Contact forces on a line: energy bounds for ABCD with masses 1 : 4 : 3 : 6

Particles on a continuous line, at zero total momentum, have H = Σpᵢ²/2mᵢ − Σgᵢⱼ δ(xᵢ − xⱼ), with ħ = 1, masses m_A = 1, m_B = 4, m_C = 3 and m_D = 6, and couplings g_AB = 3, g_AC = 1, g_AD = −1, g_BC = 2, g_BD = 4 and g_CD = 0. Bound the bottom E of the spectrum of ABCD, and test its stability.

Bounds given as decimals are rounded outwards (lower ones down, upper ones up), and decimal values of ε down. Percentages come from the printed numbers.

Pairs. If the kinetic energy is shared out as Σaᵢⱼpᵢⱼ², with pᵢⱼ conjugate to xᵢ − xⱼ, each attractive pair contributes at least −g²/4a. With μ the reduced mass, the naive a = 1/(6μ) drops the pairs' overall motion, and Hall and Post's a = (mᵢ + mⱼ)/(2μΣm) does not. Their optimized version also mixes spectators' momenta into each pᵢⱼ (particles are numbered alphabetically). Percentages are gaps to the best upper bound, relative to its size.
The attractive pairs AB, AC, BC and BD get a = (5/24, 2/9, 7/72, 5/72) and E ≥ −54/5 − 9/8 − 72/7 − 288/5 ≥ −79.82 (197%), or a = (25/112, 4/21, 7/48, 25/168) and E ≥ −252/25 − 21/16 − 48/7 − 672/25 ≥ −45.13 (68%). With p₁₂ = (p₁ − p₂)/2 − (239/636)p₃ − (287/636)p₄, p₁₃ = (p₁ − p₃)/2 − (82/393)p₂ − (55/262)p₄, p₂₃ = (p₂ − p₃)/2 + (75/308)p₁ + (61/154)p₄ and p₂₄ = (p₂ − p₄)/2 + (1/33)p₁ + (1/66)p₃, the shares can be a = (0.4745, 0.1801, 0.2200, 0.2048), rounded down, and E ≥ −30.21 (12%).

Orderings. Cut space into the orderings of the particles, and split each contact's g into shares y and y′ for the two orderings that meet there. In one ordering, give the particles numbers u that step up by y from left to right. Completing the squares |∂ᵢΨ + 2mᵢuᵢΨ|², with Σmu shifted to 0, absorbs those shares and leaves the energy ε = −2[Σmu² − (Σmu)²/Σm], so E ≥ min ε. One choice is y = g/2. Another is Barta's, 2mᵢuᵢ = −∂ᵢ ln ψ for ψ = exp(−Σκᵢⱼ|xᵢ − xⱼ|) with κ = μg, and then ε is ψ's local energy. Mirror images are counted together.
Here κ = 12/5 (AB), 3/4 (AC), −6/7 (AD), 24/7 (BC), 48/5 (BD) and 0 (CD).
ordering | ε for y = g/2 | 2mu from ψ | its ε
ABCD | −405/28 | −321/140, −372/35, 117/28, 306/35 | −26.03
ABDC | −1053/28 | −321/140, −372/35, 306/35, 117/28 | −26.03
ACBD | −1413/28 | −321/140, −75/28, −132/35, 306/35 | −11.98
ACDB | −685/28 | −321/140, −75/28, −366/35, 108/7 | −42.70
ADBC | −171/4 | −321/140, −366/35, 60/7, 117/28 | −23.84
ADCB | −157/28 | −321/140, −366/35, −75/28, 108/7 | −42.70
BACD | −621/28 | −108/7, 351/140, 117/28, 306/35 | −42.18
BADC | −27/4 | −108/7, 351/140, 306/35, 117/28 | −42.18
BCAD | −27/4 | −108/7, 75/28, 561/140, 306/35 | −45.35
BDAC | −621/28 | −108/7, 366/35, 111/140, 117/28 | −42.10
CABD | −2061/28 | −117/28, −111/140, −132/35, 306/35 | −11.38
CBAD | −549/28 | −117/28, −60/7, 561/140, 306/35 | −26.50
Halving is limited by CABD, where u = (0, 1/2, 2, 4) and E ≥ −2[449/4 − (65/2)²/14] = −2061/28 (174%). Barta's choice is limited by BCAD, and gives E ≥ −45.35 (69%).

Best shares. Maximizing min ε, with y + y′ ≥ g at each contact, is a convex problem, whose solution is rounded here. The last column compares its multipliers with the orderings' probabilities in the best one-term trial state, each rounded so that they add up to 1.
ordering | y | ε | probability
ABCD | 0.39, 1.95, 0.04 | −27.39 | 0.077 / 0.074
ABDC | 0.16, 2.04, −0.04 | −27.30 | 0.162 / 0.167
ACBD | 0.8, 0.05, 1.83 | −27.42 | 0.132 / 0.159
ACDB | 0.66, −0.18, 2.17 | −27.42 | 0.143 / 0.125
ADBC | 0.22, 1.96, −0.03 | −27.49 | 0.155 / 0.167
ADCB | 0.26, 0.18, 2.03 | −27.53 | 0.073 / 0.059
BACD | 2.61, −0.44, −0.06 | −27.54 | 0.020 / 0.014
BADC | 2.84, −0.79, 0.06 | −27.43 | 0.039 / 0.031
BCAD | 1.8, 1.44, −1.26 | −27.33 | 0.021 / 0.014
BDAC | 2.17, −0.21, 0.34 | −27.54 | 0.072 / 0.066
CABD | 0.2, 0.15, 1.83 | −27.31 | 0.066 / 0.084
CBAD | 0.2, 2.85, −1.22 | −27.70 | 0.040 / 0.040
So E ≥ −27.70, and with six decimals in y, E ≥ −27.43 (2.0%, 0.1 s).

Upper bounds. The state exp(−Σ c × gap between neighbours) is continuous if each rate c depends only on the two groups that the gap separates, and an ordering then has weight Π1/c, as does its mirror image.
Barta's ψ has c = 321/140 (A|BCD), 108/7 (B|ACD), 117/28 (C|ABD), 306/35 (D|ABC), 1809/140 (AB|CD), 174/35 (AC|BD) and 51/4 (AD|BC), and the weighted mean of its unrounded ε gives E ≤ −25.69. Rates (2.6, 14, 4.9, 11, 13, 6.1, 13) give −26.53, and a sum of six such terms gives −26.88 (4.3 s).

Result. The same method bounds the fragments, whose energies are the break-up thresholds. For the whole cluster, −27.43 ≤ E ≤ −26.88. The thresholds obey E(BCD) ≥ −23.55, E(ABD) ≥ −21.47, E(BD) + E(AC) ≥ −19.58 and E(ABC) ≥ −8.93, and the rest are no lower than the last, so ABCD is stable by at least 3.3.